Two spin-½ fermions in a double well, in one dimension

Two spin-½ fermions (ħ = m = 1) move in the continuum on the whole line, in the potential v(x) = −4 exp(−(x + 1)²) − 4 exp(−(x − 1)²). They have the softened dipolar repulsion w(r) = 2/(r² + 0.5625)^(3/2). E is the lowest singlet, and E′ the lowest triplet.

Bounds, including those on v and orbital energies, are rounded outwards (lower ones down, upper ones up). Gaps come from the printed numbers.

Cutting the line at ±5 with Neumann conditions can only lower E, and v ≥ −0.001 outside. With one or two particles out there, their repulsion dropped and the rest bounded as below, the energy is at least −3.293 − 0.001 = −3.294 or −2 × 0.001 = −0.002. So a lower bound for |x| < 5 holds on the whole line, up to −3.294.

Inside the cuts, orbitals 1 to 5 have energies of at least −3.293, −2.709, −1.282, −0.319, 0.075. Dropping w gives E ≥ −2 × 3.293 = −6.586.

A preliminary trial state gives E ≤ −5.66. Bazley's inequality w ≥ P[P(w + c)⁻¹P]⁻¹P − c holds for any projection P and shift c > 0. If P keeps the orbital products with energy under the cutoff −5.66 + c, all others stay at or above −5.66, and a finite matrix gives the bound. For the orbitals (1,1) alone, ⟨w⟩ ≈ 1.836 would become 1/1.056 − 0.2 ≈ 0.747 at c = 0.2. The cutoff −5.46 keeps (1,1) and (1,2), where 1/(w + 0.2) ≈ [[1.056, 0], [0, 0.597]]. From unrounded entries and orbital energies, H becomes [[−5.839, 0], [0, −4.528]], which gives −5.839. The best trial state's main configurations in the first eight orbitals have these uncertified weights.
orbitals | energy | in that matrix's lowest state | in the best trial state (hard-wall orbitals)
(1,1) | −2 × 3.293 = −6.586 | 1.0000 | 0.6504
(2,2) | −2 × 2.709 = −5.418 | left out | 0.2825
(1,3) | −3.293 − 1.282 = −4.575 | left out | 0.0649
(3,3) | −2 × 1.282 = −2.564 | left out | 0.0013
(1,5) | −3.293 + 0.075 = −3.218 | left out | 0.0003
(2,4) | −2.709 − 0.319 = −3.028 | left out | 0.0003
all others | – | under 0.0005 | 0.0003

Rayleigh–Ritz with walls at ±5 gives upper bounds, and gaps are relative to w's effect, 0.925.
c | cutoff | Neumann states | lower | upper | gap | time
0.2 | −5.46 | 2 | −5.84 | −4.74 | 119% | 20 ms
2 | −3.66 | 5 | −5.665 | −5.651 | 1.5% | 20 ms
5 | −0.66 | 21 | −5.66090 | −5.66003 | 0.094% | 20 ms
10 | 4.34 | 68 | −5.660732 | −5.660674 | 0.0063% | 30 ms
30 | 24.34 | 236 | −5.6607189 | −5.6607157 | 0.00035% | 60 ms
So −5.6607189 ≤ E ≤ −5.6607157. Removing one particle leaves one particle in [−3.29289, −3.29288], costing 2.3678257 to 2.3678389.

The same method encloses the other state.
state | bound without w (inside the cuts) | main orbitals and weight | lower | upper | minus E
lowest triplet | −6.002 | (1,2), 97% | −5.598089 | −5.598077 | [0.0626267, 0.0626419]

Other repulsions give:
w | E | E′ − E
0.2/(r² + 0.5625)^(3/2) | [−6.41513, −6.41512] | [0.46135, 0.46137]
0.5/(r² + 0.5625)^(3/2) | [−6.20606, −6.20604] | [0.32034, 0.32037]
1/(r² + 0.5625)^(3/2) | [−5.95797, −5.95796] | [0.17685, 0.17688]
3/(r² + 0.5625)^(3/2) | [−5.46686, −5.46684] | [0.02624, 0.02628]